Rotational levels of ²⁰⁸Pb²⁸Si up to J = 80

For the ³Σ⁻ state of ²⁰⁸Pb²⁸Si, with electron spin ignored, let ρ = r/(2.592 Å) > 0 be the scaled bond length and z = 1 − 1/ρ. At rotational quantum number J, in cm⁻¹,

H_J = 0.1017(−d²/dρ² + J(J + 1)/ρ²) + V, V = 246800z² − 240000z³ − 326000z⁴ − 672000z⁵ + 13000000z⁶.

The constant B = 0.1017 belongs to the reduced mass 24.66 u. V was fitted to CCSD(T)/def2-TZVPP energies from 2.35 to 2.98 Å (rms error 1 cm⁻¹ about its unrounded minimum) and made to keep a single well outside that range; the rounded numbers define H_J.

Bound the lowest eigenvalue E(J) for J ≤ 80, and the rotational constant B₀ = 0.1017⟨1/ρ²⟩ of the J = 0 state. All claims are about this model, not about experiment.

Bounds, including the coefficients of linear ones, the range of B₀'s percentage change and any figure marked "at least", are rounded outwards (lower ones down, upper ones up). Gaps and percentages come from the printed numbers.

By Sturm's theorem V ≥ 201400(z − 0.0002)² − 0.05 for all z < 1. The right side is Kratzer's potential, 201400/ρ² − 402719.4/ρ + 201319.4. Its 1/ρ² term joins the centrifugal one, leaving a Coulomb problem at any J. With g = 201400/0.1017 = 1980334.32 and n = ½ + √(g + (J + ½)²),

E(J) ≥ 201400·0.9998²·(1 − g/n²) − 0.05.

At J = 0, n = 1407.743606 and E ≥ 142.9; at J = 80, n = 1410.044099 and E ≥ 798.8. The curve 201000z², also under V and with its own g = 1976401.18, gives a lower bound β on the next level when n is raised by 1.

Trial functions ρ^p exp(−bρ) have rational moments. For J = 0 take p = 1555.7 and b = 1554, so that (3111.4 − k)⟨zᵏ⁺¹⟩ = (3.4 − 2k)⟨zᵏ⟩ + k⟨zᵏ⁻¹⟩ and ⟨z⟩ = 0.00109, ⟨z²⟩ = 0.000321994, ⟨z³⟩ = 6.407×10⁻⁷, ⟨z⁴⟩ = 3.102×10⁻⁷, ⟨z⁵⟩ = 3.66×10⁻¹⁰ and ⟨z⁶⟩ = 4.99×10⁻¹⁰. The kinetic energy is 0.1017·1554²/3110.4 = 78.9599 and ⟨V⟩ = 79.4681 − 0.1538 − 0.1011 − 0.0002 + 0.0065. The sum ε, rounded up below, is an upper bound, and with the variance σ² Temple's lower bound is ε − σ²/(β − ε).

J | Kratzer's bound | p | b | ε | σ² | β | Temple's bound
0 | 142.9 | 1555.7 | 1554 | 158.180 | 11.7 | 428.2 | 158.135
20 | 185.6 | 1556 | 1554 | 200.805 | 11.6 | 470.8 | 200.761
40 | 309.3 | 1552.8 | 1550 | 324.537 | 11.9 | 594.3 | 324.492
60 | 513.9 | 1554.1 | 1550 | 529.130 | 11.7 | 798.6 | 529.086
80 | 798.8 | 1551.9 | 1546 | 814.177 | 11.8 | 1083 | 814.132

At J = 80 the gap between the bounds, relative to the rotational energy 656.0, is 2.3% with Kratzer's curve (200 ms) and 0.0069% with Temple's (60 ms, given β). Mixing in the powers ρ^(p−2) to ρ^(p+2) gives [814.164135, 814.164144], or 1.4×10⁻⁶% (5 ms, given β, p and b), and with ρ^(p−4) to ρ^(p+4) the gap is 1.5×10⁻⁷% (6 ms). Those nine functions give 158.166929 ≤ E(0) ≤ 158.166930, 200.792117 ≤ E(20) ≤ 200.792118, 324.524143 ≤ E(40) ≤ 324.524144, 529.117164 ≤ E(60) ≤ 529.117165 and 814.164142 ≤ E(80) ≤ 814.164143.

H_J is linear in λ = J(J + 1), so E is a minimum of linear functions and concave in λ. It lies above the chord from λ = 0 to 6480, and below the line given by the J = 0 trial function, whose ⟨1/ρ²⟩ is 3108²/(3111.4·3110.4). For all 81 values of J at once,

158.166 + 0.101234λ ≤ E(J) ≤ 158.18 + 0.101511λ.

At J = 40 (λ = 1640) this reads 324.18976 ≤ E ≤ 324.65804. The chord loses 0.33 there, against 15 for Kratzer's curve.

B₀ is the slope at λ = 0, so it lies between the slopes of the chords on either side. The operator is just as well defined for the unphysical λ = ±¼. Thirteen functions give E ≥ 158.1415531957 at λ = −¼, E ≤ 158.1669297422 at 0 and E ≥ 158.1923062834 at ¼, so 0.101506164 ≤ B₀ ≤ 0.101506186. Zero-point motion thus changes the rotational constant of ²⁰⁸Pb²⁸Si by −0.1906% to −0.1905%. Dunham's first-order estimate, with ω = 2√(0.1017·246800) and a₁ = −240000/246800 − 2, is B + 3B²(1 + a₁)/ω = 0.101506845, too high by at least 6.5×10⁻⁷.

Concavity also makes the rigid rotor E(0) + B₀λ an upper bound. Its certified excess, beside the usual centrifugal estimate (0.1017²/246800)λ², is:

J | excess | estimate
20 | [0.007399, 0.007412] | 0.00739257
40 | [0.112893, 0.112933] | 0.112716
60 | [0.562324, 0.562407] | 0.561383
80 | [1.76272, 1.76288] | 1.75973

At J = 80 the estimate is too low by at least 0.0029.

Gaps and ratios use the printed bounds unless stated. Intermediate decimals and uncertified values are each rounded from full precision.